Certified bond orders and charges of cyclopropenone in the Pariser–Parr–Pople model

The molecule is C₃H₂O, with the SMILES O=C1C=C1. Its four heavy atoms, numbered in that order, have one π orbital each, and the four bonds are 1–2–3–4 and 2–4. The Hamiltonian is H = −t Σ hᵢⱼ + Σ εᵢnᵢ + U Σ nᵢ↑nᵢ↓ + Σ Vᵢⱼ(nᵢ − 1)(nⱼ − 1), where hᵢⱼ = Σσ (c†ᵢσ cⱼσ + h.c.) hops along a bond. Here t = 2.4 eV and U = 11.26 eV. The site energy εᵢ is −4 eV on oxygen 1, and 0 elsewhere. The geometry is idealized as flat, with bonds of 1.4 Å, regular rings and radial bonds from the rings. The last sum has each pair of atoms once. At r Å apart, Vᵢⱼ is Ohno's form U/√(1 + (Ur/14.4)²) rounded to 0.01 eV, which at the shortest distances gives 7.59 eV at 1.40 Å and 4.81 eV at 2.705 Å.

Consider the lowest state of this finite lattice model with four π electrons and total spin S = Sᶻ = 0, or the equal mixture if there are several. We bound its expectation values of 10 local operators X, such as h₃₄, n₁, n₂↑n₂↓ and S₃·S₄. A bond's order is ⟨hᵢⱼ⟩/2.

Bounds are rounded outwards (lower ones down, upper ones up). Ratios and percentages come from the printed numbers.

The Hückel levels are −6.024, −3.347, 2.400 and 2.971 eV, so four free electrons close a shell below a gap of 5.747 eV. Atom by atom, the frontier orbitals are (0.70, −0.19, −0.48, −0.48) at −3.347 eV and (0, 0, 0.71, −0.71) at 2.400 eV. A numerical eigenvector of spin 0 over 36 determinants shows that the lowest singlet has ⟨H⟩ ≤ −13.7104 eV, against −13.4007 eV for the best determinant found, a correlation energy of 0.3097 eV. So that singlet's ⟨X⟩ lies between the least and greatest values over all moments that obey its ceiling on ⟨H⟩, make ⟨A†B⟩ a positive semidefinite matrix, and have ⟨A†Z⟩ = 0 for Z = Σnᵢ − 4 and the total Sᶻ and S⁺. They are also invariant under spin rotations and the symmetry (3↔4). A and B run over 1, cᵢσ, nᵢ, nᵢ↑nᵢ↓, cᵢ↑cᵢ↓ and the spins Sᵢ and the families below, together with adjoints, spin-rotated images and i ↔ j.

level | added | moments | ⟨H⟩ ≥ | room under the ceiling | room/correlation energy | seconds for all X
1 | nᵢ↓cᵢ↑ on the 4 atoms | 44 | −14.1371 | 0.4267 | 138% | 1.5
2 | c†c and cc on all 6 pairs (the D, Q and G conditions) | 75 | −13.7162 | 0.0058 | 1.9% | 2.8
3 | Sᶻᵢcⱼ↑ + S⁻ᵢcⱼ↓ on the 4 bonds; nᵢcⱼ↑ on the 4 bonds | 110 | −13.7108 | 0.0004 | 0.13% | 3.9
4 | stationarity conditions, ⟨[H, A†B]⟩ = 0, true of any eigenstate, for A and B of the form cᵢ↑ or nᵢ↓cᵢ↑ | 114 | −13.7108 | 0.0004 | 0.13% | 3.8

Each end of each interval on ⟨X⟩ has its own verified certificate.

X | free electrons | level 1 | level 2 | level 3 | level 4 | symmetry-averaged trial state
h₁₂ | 0.907 | [0.90, 1.71] | [1.382, 1.473] | [1.4195, 1.4410] | [1.4299, 1.4305] | 1.4304
h₂₃ | 1.178 | [0.61, 1.17] | [0.814, 0.884] | [0.8410, 0.8575] | [0.8491, 0.8496] | 0.8492
h₃₄ | 1.474 | [1.10, 1.82] | [1.615, 1.679] | [1.6432, 1.6582] | [1.6503, 1.6512] | 1.6509
h₃₄ − h₂₃ | 0.296 | [0.01, 1.18] | [0.739, 0.858] | [0.7874, 0.8156] | [0.8008, 0.8020] | 0.8017
n₁ | 1.844 | [1.26, 1.83] | [1.560, 1.626] | [1.5863, 1.6020] | [1.5940, 1.5943] | 1.5942
n₂ | 0.682 | [0.44, 1.02] | [0.653, 0.720] | [0.6773, 0.6933] | [0.6851, 0.6855] | 0.6853
n₁↑n₁↓ | 0.850 | [0.30, 0.83] | [0.579, 0.641] | [0.6046, 0.6191] | [0.6117, 0.6121] | 0.6119
n₂↑n₂↓ | 0.116 | [0.01, 0.28] | [0.082, 0.111] | [0.0954, 0.1017] | [0.0984, 0.0988] | 0.0986
S₂·S₃ | −0.130 | [−0.50, 0.04] | [−0.080, −0.063] | [−0.0718, −0.0682] | [−0.0702, −0.0699] | −0.0700
S₃·S₄ | −0.204 | [−0.60, 0.49] | [−0.375, −0.338] | [−0.3612, −0.3525] | [−0.3569, −0.3566] | −0.3568

Level 1 proves that bond 3–4 has a higher order than 2–3 and that atom 1 has a negative π charge. Level 2 proves that the interaction lowers ⟨n₂↑n₂↓⟩, that the interaction lowers ⟨S₃·S₄⟩ and that atom 2 has a positive π charge. Subtracting level 4's intervals of h₃₄ and h₂₃ would give [0.8007, 0.8021], 1.17 times as wide as bounding the difference itself.

A worse trial state raises the ceiling. At level 3 the interval for h₂₃ then grows like this:

ceiling raised by | room | interval | width/√room
0 | 0.0004 | [0.8410, 0.8575] | 0.83
0.0003 | 0.0007 | [0.8378, 0.8607] | 0.87
0.001 | 0.0014 | [0.8325, 0.8658] | 0.89
0.005 | 0.0054 | [0.8156, 0.8822] | 0.91

From the first row to the third, the width goes as the room to the power 0.56.